Two electrons in a prolate quantum dot

Two electrons in a trap with frequencies 1.5, 1.5 and 1 have the relative Hamiltonian H = p² + ¼[2.25(x² + y²) + z²] + λ/r on ℝ³, in oscillator units, with λ = 6. E₁ ≤ E₂ ≤ … are its triplet levels that are even in z, with angular momentum 3 about that axis.

Bounds, including ρ, are rounded outwards (lower ones down, upper ones up). Gaps come from the printed numbers.

At λ = 0, the levels (i + ½) + 1.5(j + 1), with i even and j = 3, 5, …, begin with 6.5 at (0, 3), 8.5 at (2, 3), 9.5 at (0, 5), 10.5 at (4, 3), 11.5 at (2, 5) and 12.5 at (0, 7). The tangent 6/r ≥ 9/2.77 − 3r²/2.77³ takes 0.5646 off each squared trap frequency, leaving modes 0.6598 and 1.2982. So E₁ ≥ 8.771 from 3.2491 + 0.5 × 0.6598 + 4 × 1.2982 and E₂ ≥ 10.091 from 3.2491 + 2.5 × 0.6598 + 4 × 1.2982.

Trial functions are rᵏ Y(l, m = 3) exp(−0.3r²), with θ the angle from the z axis and |l| ≤ k ≤ D. H sends rᵏ to [l(l + 1) − k(k + 1)]rᵏ⁻² + λrᵏ⁻¹ + (1.2k + 1.8)rᵏ + (0.2025 − 0.3125 cos²θ)rᵏ⁺², and between l = 3, 5 and 7, cos²θ has diagonal 1/9, 41/117, 93/221 and couplings √(16/891) and √(72/1859).

Levels rise with λ, and if Eₙ₊₁ ≥ ρ, a state with mean η < ρ and variance σ² proves Eₙ ≥ η − σ²/(ρ − η). So start from E₆ ≥ 12.5, and raise λ while the Ritz value of E₅ (D = 28) stays under that.
λ | Ritz values just below η | η − σ²/(ρ − η) | from here on
3 | 7.77, 9.50, 10.69, 11.39 | 12.4382 − (9.7×10⁻¹⁵)/(12.5 − 12.4382) | E₅ ≥ 12.438
6 | 8.97, 10.47, 11.82 | 12.2512 − (7.7×10⁻¹⁴)/(12.438 − 12.2512) | E₄ ≥ 12.251

At λ = 6, take ρ = 12.251. On the lowest three Ritz vectors, each negative eigenvalue μ of H − ρ against (H − ρ)² gives one of Lehmann's lower bounds ρ + 1/μ, from E₃ down. E₁'s gap is relative to its Coulomb shift 2.47.
D | functions | E₃ | E₂ | E₁ | σ² for E₁ | gap | time
6 | 6 | [11.64, 11.85] | [10.37, 10.71] | [8.9652, 8.9735] | 0.022 | 0.34% | 10 ms
8 | 12 | [11.810, 11.824] | [10.442, 10.497] | [8.96748, 8.96798] | 0.0016 | 0.020% | 10 ms
12 | 30 | [11.821907, 11.821985] | [10.47234, 10.47267] | [8.96770492, 8.96770576] | 2.7×10⁻⁶ | 3.4×10⁻⁵% | 20 ms
16 | 56 | [11.82197944, 11.82197979] | [10.47259609, 10.47259659] | [8.967705490, 8.967705492] | 2.1×10⁻⁹ | 8.1×10⁻⁸% | 30 ms
For E₁ alone, ρ = 10.091 would have served too. E₁'s trial state has weights 0.9552, 0.0432, 0.0016 in l = 3, 5, 7, and under 0.0001 in each other l.